Kerr modes with pair creation on an infinite chain with third-neighbour bonds

The a are boson annihilation operators, with no limit on the numbers n = a†a. H is the sum of h over all shifts of the site numbers. Enclose the ground-state energy per site, e₀, for
  (a) h = 2a₁†a₁ + a₁†²a₁² − (a₁a₂ + a₁a₄ + 3a₁² + h.c.)
  (b) h = 2a₁†a₁ + a₁†²a₁² − (6a₁a₂ + 2a₁a₄ + 4a₁² + h.c.)
  (c) h = −2a₁†a₁ + 2a₁†²a₁² − (6a₁a₂ + a₁a₄ + 12a₁² + h.c.)
  (d) h = a₁†a₁ + 2a₁†²a₁² − (4a₁a₂ + 4a₁a₄ + 4a₁² + h.c.)

(a) With |A|² = A†A, put each term that changes the n's into a square:
  |a₁ − a₂†|² = 1 + a₁†a₁ + a₂†a₂ − (a₁a₂ + h.c.)
  |a₁ − a₄†|² = 1 + a₁†a₁ + a₄†a₄ − (a₁a₄ + h.c.)
  (3/4)|−4 + a₁²|² = 12 + (3/4)a₁†²a₁² − (3a₁² + h.c.)
Since a†²a² = n(n − 1), what is left, up to shifts, is −14 and a function of each whole number n:
  (1/4)n₁(n₁ − 1) − 2n₁ ≥ −5, at n₁ = 4
The squares are nonnegative, so adding all this gives e₀ ≥ −19.

For an upper bound, take coherent states with α = (2) in every cell, which replace each a and a† by its α. Then ⟨h⟩ = 2·4 + 16 − 2·4 − 2·4 − 6·4 = −16.

Hence −19 ≤ e₀ ≤ −16, a gap of 19% of the trial energy's depth below the vacuum (at 0).

(b) Take
  6|a₁ − a₂†|² = 6 + 6a₁†a₁ + 6a₂†a₂ − (6a₁a₂ + h.c.)
  2|a₁ − a₄†|² = 2 + 2a₁†a₁ + 2a₄†a₄ − (2a₁a₄ + h.c.)
  (4/11)|−11 + a₁²|² = 44 + (4/11)a₁†²a₁² − (4a₁² + h.c.)
What is left, up to shifts, is −52 and
  (7/11)n₁(n₁ − 1) − 14n₁ ≥ −84, at n₁ = 11
So e₀ ≥ −136.

For an upper bound, take coherent states with α = (3.5) in every cell. Then ⟨h⟩ = 2·12.25 + 150.0625 − 12·12.25 − 4·12.25 − 8·12.25 = −119.4375.

Hence −136 ≤ e₀ ≤ −119.4375, a gap of 14% of the trial energy's depth below the vacuum (at 0).

(c) Take
  6|a₁ − a₂†|² = 6 + 6a₁†a₁ + 6a₂†a₂ − (6a₁a₂ + h.c.)
  |a₁ − a₄†|² = 1 + a₁†a₁ + a₄†a₄ − (a₁a₄ + h.c.)
  (6/5)|−10 + a₁²|² = 120 + (6/5)a₁†²a₁² − (12a₁² + h.c.)
What is left, up to shifts, is −127 and
  (4/5)n₁(n₁ − 1) − 16n₁ ≥ −88, at n₁ = 10
So e₀ ≥ −215.

For an upper bound, take coherent states with α = (3) in every cell. Then ⟨h⟩ = −2·9 + 2·81 − 12·9 − 2·9 − 24·9 = −198.

Hence −215 ≤ e₀ ≤ −198, a gap of 8.6% of the trial energy's depth below the vacuum (at 0).

(d) Take
  4|a₁ − a₂†|² = 4 + 4a₁†a₁ + 4a₂†a₂ − (4a₁a₂ + h.c.)
  4|a₁ − a₄†|² = 4 + 4a₁†a₁ + 4a₄†a₄ − (4a₁a₄ + h.c.)
  (2/3)|−6 + a₁²|² = 24 + (2/3)a₁†²a₁² − (4a₁² + h.c.)
What is left, up to shifts, is −32 and
  (4/3)n₁(n₁ − 1) − 15n₁ ≥ −50, at n₁ = 6
So e₀ ≥ −82.

For an upper bound, take coherent states with α = (2.5) in every cell. Then ⟨h⟩ = 6.25 + 2·39.0625 − 8·6.25 − 8·6.25 − 8·6.25 = −65.625.

Hence −82 ≤ e₀ ≤ −65.625, a gap of 25% of the trial energy's depth below the vacuum (at 0).